⁵¹Ca in the f7/2–p3/2–p1/2–f5/2 shell model with pairing and quadrupole forces

⁵¹Ca is modelled as eleven neutrons outside an inert ⁴⁰Ca core, in the finite basis of the orbits 0f7/2, 1p3/2, 1p1/2 and 0f5/2 at ε = 0, 2.1, 4 and 6.5 MeV. They interact only through pairing of time-reversed states, with G = 0.3 MeV (so that a J = 0 pair in one orbit gains (j + ½)G), and the force −0.12 MeV·(r₁r₂/b²)² P₂(cos θ₁₂) between distinct nucleons, for oscillator orbitals of length b. Bound the ground-state energy E, the lowest of 15,666 levels.

Bounds are rounded outwards (lower ones down, upper ones up). Gaps come from the printed numbers, and each set of other percentages is rounded to sum to 100%, counting any unlisted rest.

Some diagonal elements of the interaction V, in MeV:
f7/2–f7/2, J = 0, 2, 4, 6: −1.78, −0.27, 0.19, 0.19
f7/2–p3/2, J = 2…5: −0.36, 0.18, 0.12, 0.27
f7/2–p1/2, J = 3, 4: 0, 0
p3/2–p3/2, J = 0, 2: −1.09, 0.29
p3/2–p1/2, J = 1, 2: 0.49, 0.10
p1/2–p1/2, J = 0: −0.30
Between J = 0 pairs in f7/2, p3/2, p1/2, f5/2, V ≈ [−1.78, −1.46, −0.60, −1.12; −1.46, −1.09, −1.11, −0.85; −0.60, −1.11, −0.30, −1.10; −1.12, −0.85, −1.10, −1.46].

Average over all determinants of (f7/2)⁸ (p3/2)³. Pair counts times means of the unrounded V are 28·0.040 for f7/2–f7/2, 24·0.108 for f7/2–p3/2 and 3·0.062 for p3/2–p3/2. With Σε = 6.3, this centroid gives E ≤ 10.20.

H is the sum over 55 pairs of V + (ε₁ + ε₂)/10, whose lowest eigenvalues are at least −3.906 (J = 0), −0.874 (J = 2), −0.468 (J = 4) and −0.359 (J = 2). So E ≥ 55·(−3.906) ≥ −214.83. By Sasaki's bound one pair state holds at most (11 − 1)/2 = 5 pairs, so filling the multiplets gives E ≥ 5·(−3.906) + 25·(−0.874) + 25·(−0.468) ≥ −53.08.

Minimizing ⟨H⟩ over two-body density matrices that obey necessary conditions gives a lower bound. Coupled to good angular momentum, the matrix has 94 entries. D, Q and G require ⟨O†O⟩ ≥ 0 for O = aa, a†a† and a†a, and T1 and T2 require ⟨O†O + OO†⟩ ≥ 0 for a†a†a† and a†a†a, in blocks labelled by the rank of O. Where a row's optimum clearly violates a block not yet imposed, one is named.
conditions | blocks, largest size | E ≥ | gap | violated eigenvalue | time
D | 7, 8 | −214.79 | 5101% | G(1): −6.8 | 20 ms
DQ | 14, 8 | −128.54 | 3136% | G(1): −3.5 | 30 ms
DG | 15, 13 | 6.55 | 59% | Q(2): −0.10 | 50 ms
DQG | 22, 13 | 6.86 | 52% | T1(3/2): −0.088 | 60 ms
+T1 | 31, 28 | 7.19 | 45% | T2(3/2): −0.018 | 0.2 s
+T2 | 41, 89 | 7.44 | 39% | – | 3 s
From above, Hartree–Fock (0.2 s) gives 10.14 and diagonalization (15,666 states, 1 s) gives 9.15. So 7.44 ≤ E ≤ 9.15 MeV, with the lower bound from the +T2 row, whose own certificate isn't printed. Gaps to that upper bound are shares of 4.39 MeV, the depth of V's lowest eigenvalue.

In the trial state, the DQG certificate's squares make up its gap of 2.29 MeV (G 88%, Q 8%, D 4%). Of its 8 G blocks, these matter most. Listed, from unrounded values, are the lowest eigenvalue at the DQ optimum, the MeV lost if the block is dropped, its squares' value in the trial state, and the main transitions in its leading square.
block | eigenvalue | loss | value | transitions
(1) | −3.50 | 2.3 | 0.72 | 73% f7/2→f7/2, 19% f5/2→f5/2
(3) | −3.50 | 1.7 | 0.61 | 36% f7/2→f7/2, 24% p3/2→f7/2, 14% f5/2→p1/2
(2) | −3.50 | 0.80 | 0.42 | 27% p3/2→f7/2, 19% f5/2→f7/2, 14% f5/2→p3/2
(4) | −3.50 | 0.69 | 0.12 | 40% f5/2→p3/2, 33% p1/2→f7/2, 13% p3/2→f7/2
(5) | −3.50 | 0.037 | 0.13 | 48% p3/2→f7/2, 24% f5/2→f5/2, 22% f7/2→f7/2

The orbits' occupations (uncertified), and the number of pairs in the fullest J = 0 state, with I the total spin:
optimum | f7/2 | p3/2 | p1/2 | f5/2 | pairs | ⟨I²⟩
DQ | 5.00 | 2.00 | 1.00 | 3.00 | 36.08 | −572.3
DQG | 7.33 | 2.39 | 0.70 | 0.58 | 1.80 | 0.02
+T1 | 7.36 | 2.43 | 0.70 | 0.51 | 1.84 | 0.01
+T2 | 7.50 | 2.46 | 0.65 | 0.40 | 1.72 | 0.3
Hartree–Fock | 8.00 | 2.97 | 0.03 | 0.003 | 1.00 | 3.8
diagonalization | 7.83 | 2.58 | 0.42 | 0.17 | 1.11 | 3.8
The +T2 optimum is still no state, as an odd number of nucleons has ⟨I²⟩ ≥ 3/4.

With ⟨H⟩ ≤ 9.15 added, the last rung proves that the lowest state has, on average, 6.28 to 8.00 nucleons in f7/2, 1.03 to 3.63 in p3/2, 0.00 to 1.87 in p1/2 and 0.00 to 1.59 in f5/2.